First hole band in a continuum model of twisted bilayer MoS₂ at 3°, with a 40 meV bias

Take a moiré period of 6.0 nm and a mass of 0.55 mₑ, rounded so that a wave p = (h, j), in reciprocal vectors 60° apart, costs 101|p|² = 101(h² + hj + j²) meV. Summing over g = (1, 0), (−1, 1), (0, −1), and with illustrative couplings, one valley's holes see −42 Σ cos(g·r + 50°) + 20 in layer 1 and −42 Σ cos(g·r − 50°) − 20 in layer 2. Tunnelling out of layer 2 multiplies by −13 Σ exp(iq·r), over q = (−1/3, −1/3), (2/3, −1/3), (−1/3, 2/3). Bloch vector k has p = k + G + K in layer 1 and k + G − K in layer 2, with K = (1/3, 1/3). G is any reciprocal vector. With bands E₁(k) ≤ E₂(k) ≤ …, bound the first one's width W and the gap Δ = min E₂ − max E₁, and test whether the band is topological.

Bounds not marked as approximate are rounded outwards (lower ones down, upper ones up), scaled squared distances up and margins down. Percentages and bounds on W and Δ come from the printed numbers.

The potential is at least −101 and the tunnelling at most 39 in norm, so H ≥ 101|p|² − 140. Using that on the waves beyond a cutoff, in the Schur complement, gives a lower matrix to set against Ritz's. At Γ and ±K, combine each wave with its turns by 120°, which takes (1, 0) to (−1, 1), and by 240°, weighted by 1, ωᵐ and ω²ᵐ, with ω = exp(2πi/3). H conserves this rotation index m, and the waves with |p|² ≤ 1/3 give these small matrices:

k | m | layer: diagonal entry | size of coupling | lowest level ≤ | with more waves
Γ | 0 | 1: 101/3 + 20 − 42 cos 50° ≈ 26.67; 2: 101/3 − 20 − 42 cos 50° ≈ −13.33 | 26 | −26.1 | [−39.2, −39.1]
Γ | 1 | 1: 101/3 + 20 − 42 cos 170° ≈ 95.03; 2: 101/3 − 20 − 42 cos 170° ≈ 55.03 | 13 | 51.2 | [22.1, 22.2]
Γ | 2 | 1: 101/3 + 20 − 42 cos 290° ≈ 39.30; 2: 101/3 − 20 − 42 cos 290° ≈ −0.70 | 13 | −4.5 | [−9.5, −9.4]
K | 0 | 1: 101/3 + 20 − 42 cos 50° ≈ 26.67; 2: −20 | 13√3 | −29.0 | [−49.8, −49.7]
K | 1 | 1: 101/3 + 20 − 42 cos 290° ≈ 39.302 | – | 39.4 | [26.8, 26.9]
K | 2 | 1: 101/3 + 20 − 42 cos 170° ≈ 95.03 | – | 95.1 | [40.1, 40.2]
−K | 0 | 1: 20; 2: 101/3 − 20 − 42 cos 50° ≈ −13.33 | 13√3 | −24.6 | [−41.5, −41.4]
−K | 1 | 2: 101/3 − 20 − 42 cos 290° ≈ −0.698 | – | −0.6 | [−8.3, −8.2]
−K | 2 | 2: 101/3 − 20 − 42 cos 170° ≈ 55.03 | – | 55.1 | [24.9, 25.0]

In the whole zone |k| ≤ 1/√3, and one lower matrix serves for all levels below 19 if the omitted waves lie higher:

waves | omitted waves at least | upper − lower for E₁ and E₂ at the corners
24 | 101(√(13/3) − 1/√3)² − 140 ≈ 89 | up to about 5.9
42 | 101(√(19/3) − 1/√3)² − 140 ≈ 240 | up to about 0.35
72 | 101(√(31/3) − 1/√3)² − 140 ≈ 562 | up to about 0.0013

The rotations and a mirror with complex conjugation leave 1/6 of the zone, a triangle with corners Γ = (0, 0), K′ = (2/3, −1/3) and K = (1/3, 1/3) (K′ is equivalent to −K). Cut it into cells, and let μ ≤ E₁ be the lower matrix's least eigenvalue. For any point c, μ − 101|k − c|² is concave in k, so its least value at the corners bounds the whole cell. With rounded entries, four triangles give E₁ ≥ −52.9:

corners | μ there | c | 101 × squared distance to c | least difference
Γ, (1/3, −1/6), (1/6, 1/6) | −39.2, −41.7, −45.1 | (0.22, 0.07) | 7.0, 4.3, 0.8 | −46.2
(1/6, 1/6), (1/3, −1/6), K | −45.1, −41.7, −49.8 | (0.33, 0.16) | 2.6, 10.7, 3.1 | −52.9
(1/3, −1/6), (1/2, 0), K | −41.7, −45.6, −49.8 | (0.33, 0.16) | 10.7, 2.8, 3.1 | −52.9
(1/3, −1/6), K′, (1/2, 0) | −41.7, −41.5, −45.6 | (0.5, −0.09) | 4.7, 4.7, 0.9 | −46.5

From above, freeze each cell's lowest state at its centre. Its energy is convex in k, so the corners prove E₁ ≤ −33.6:

corners | frozen state's energy there
Γ, (1/3, −1/6), (1/6, 1/6) | −35.0, −38.5, −41.1
(1/6, 1/6), (1/3, −1/6), K | −44.5, −33.6, −46.0
(1/3, −1/6), (1/2, 0), K | −34.0, −45.0, −45.7
(1/3, −1/6), K′, (1/2, 0) | −39.1, −37.9, −41.7

E₂ is bounded from below like E₁, after adding to the lower matrix a large multiple of the projector on the centre's lowest state, which has rank one. Conversely, E₁ ≤ −49.719 at K, E₁ ≥ −39.143 at Γ and E₂ ≤ −9.478 at Γ, so Δ ≤ 29.665 and W ≥ 10.576. The slack is the distance to that, as a share of it. Now bisect the worst cell repeatedly, each half keeping its parent's bound if that is better. Here the corner values and distances aren't rounded.

triangles, at most | min E₁ ≥ | max E₁ ≤ | min E₂ ≥ | W ≤ | slack | time
4 | −52.7 | −33.6 | −13.5 | 19.1 | 81% | 0.2 s
16 | −49.74 | −38.73 | −9.66 | 11.01 | 4.1% | 1.5 s
64 | −49.737 | −39.142 | −9.479 | 10.595 | 0.18% | 3.3 s

So 10.576 ≤ W ≤ 10.595 and 29.663 ≤ Δ ≤ 29.665 meV. The band is isolated, with Δ/W ≥ 2.7, and has m = 0, 0 and 0 at Γ, K and −K. Up to sign, their sum is the Chern number modulo 3, so that is a multiple of 3, perhaps zero.

As the bias (half of which is added to layer 1, and half taken from the last layer) varies from its 40 meV, these are the lowest state's m and the least margin by which it lies below the next:

bias | Γ | K | −K
0 | 0, by 35 | 0, by 50 | 0, by 50
5 | 0, by 35 | 0, by 53 | 0, by 47
15 | 0, by 34 | 0, by 57 | 0, by 42
40 | 0, by 29 | 0, by 66 | 0, by 33
80 | 0, by 24 | 0, by 76 | 0, by 26